The first electron miniband of a nonpolar GaN/AlGaN superlattice with six layers in 5 nm

At zero in-plane momentum, an electron's envelope u(z) has H = −(d/dz) p (d/dz) + V, with p = (38.1/m) meV nm² for a relative mass m. These model layers repeat without end:

layer | material | d (nm) | V (meV) | m
1 | Al0.5Ga0.5N | 1 | 850 | 0.26
2 | GaN | 1 | 0 | 0.2
3 | Al0.5Ga0.5N | 0.5 | 850 | 0.26
4 | GaN | 0.8 | 0 | 0.2
5 | Al0.5Ga0.5N | 0.5 | 850 | 0.26
6 | GaN | 1.2 | 0 | 0.2

Enclose miniband 1 for all Bloch vectors, in meV.

All bounds are rounded outwards (lower ones down, upper ones up). Widths, gaps and percentages come from the printed bounds.

A free (Neumann) cut lets u jump, so it can only lower the levels. A hard (Dirichlet) one forces u = 0, and can only raise them. Neither leaves any dependence on the Bloch vector. Cutting all six interfaces leaves boxes with levels V + p(jπ/d)², from j = 0 if free and j = 1 if hard. Here p ≈ 146.538, 190.50, 146.538, 190.50, 146.538, 190.50 and pπ²/d² ≈ 1446.3, 1880.2, 5785.1, 2937.7, 5785.1, 1305.7. Rounded outwards, the free levels start 0, 0 and the hard ones 1306, 1881.

Cutting through the middles of layers 1, 3 and 5 leaves three wells.

between layers | lowest free levels ≥ | lowest hard levels ≤
1 and 3 | 292.4 | 626.5
3 and 5 | 294.8 | 1005.1
5 and 1 | 249.3, 1037.7 | 502.8, 2022.4

Sorted, these put miniband 1 in [249.3, 502.8] and miniband 2 above 292.4, which doesn't separate them.

Each level is certified by a count. A layer's solution with end values u and w gives ⟨H − E⟩ = a(u² + w²) − 2buw, where q = √(|E − V|/p), a = pq cot qd and b = pq/sin qd (hyperbolic if E < V). Adding these forms gives an exact Schur complement, a cyclic matrix in which neighbouring interfaces couple by −b (the last by +b if u is antiperiodic). So the levels below E number Σ ⌊qd/π⌋, over layers with E > V, plus that matrix's negative pivots (Wittrick–Williams).

By Floquet theory the bottom of miniband 1 is the first periodic level. At E = 273.6, with p and q unrounded in the later columns:

layer | E − V | q | qd | a | b
1 | −576.4 | 1.9833 | 1.983 | 301.849 | 81.534
2 | 273.6 | 1.1984 | 1.198 | 89.173 | 245.097
3 | −576.4 | 1.9833 | 0.992 | 383.383 | 250.035
4 | 273.6 | 1.1984 | 0.959 | 160.263 | 278.936
5 | −576.4 | 1.9833 | 0.992 | 383.383 | 250.035
6 | 273.6 | 1.1984 | 1.438 | 30.472 | 230.324

From the interface before layer 1, the diagonal is 332.321, 391.022, 472.556, 543.646, 543.646, 413.855 and the corner entry −230.324. These rounded entries have pivots 332, 371, 311, 342, 316, 0.33, of the same signs as the exact ones, so the count is 0 + 0 = 0 and the bottom is above 273.6.

The top of miniband 1 is the first antiperiodic level. At E = 306.1:

layer | E − V | q | qd | a | b
1 | −543.9 | 1.9266 | 1.927 | 294.553 | 84.020
2 | 306.1 | 1.2676 | 1.268 | 75.543 | 253.019
3 | −543.9 | 1.9266 | 0.963 | 378.573 | 252.220
4 | 306.1 | 1.2676 | 1.014 | 150.291 | 284.428
5 | −543.9 | 1.9266 | 0.963 | 378.573 | 252.220
6 | 306.1 | 1.2676 | 1.521 | 12.004 | 241.777

From the interface before layer 1, the diagonal is 306.557, 370.096, 454.116, 528.864, 528.864, 390.577 and the corner entry 241.777. These rounded entries have pivots 307, 347, 270, 293, 253, −0.16, of the same signs as the exact ones, so the count is 0 + 1 = 1 and the top is below 306.1.

Bisecting on the same count gives the levels for each choice of cut:

cut at | bottom ≥ | top ≤ | excess over the last row's width | time
every interface | 0 | 1306 | 3935% | –
every barrier | 249.3 | 502.8 | 683% | 0.2 s
middle of layer 1 only | 271.8 | 310.8 | 20% | 95 ms on average
middle of layer 2 only | 269.6 | 309.3 | 23% | –
middle of layer 3 only | 273.1 | 319.7 | 44% | –
middle of layer 4 only | 270.5 | 340.8 | 117% | –
middle of layer 5 only | 264.2 | 360.5 | 197% | –
middle of layer 6 only | 264.6 | 348.0 | 158% | –
no cut | 273.68 | 306.05 | – | 60 ms

The free cut in layer 5 loses about 9.5 at the bottom. Adding γu² just after it and subtracting γu² just before it changes nothing in the uncut crystal, but makes the bound 270.83 at γ = 22, 273.68 at γ = 45 and 260.67 at γ = 89 meV nm. These γ are chosen from the uncut crystal's edge state, as about half, once and twice its p(du/dz)/u ≈ 44.7 there.

With no cut, the bottom is also at most 273.69 and the top at least 306.04, so the width lies in [32.35, 32.37]. Miniband 2 starts in [360.49, 360.50], so the gap above lies in [54.44, 54.46].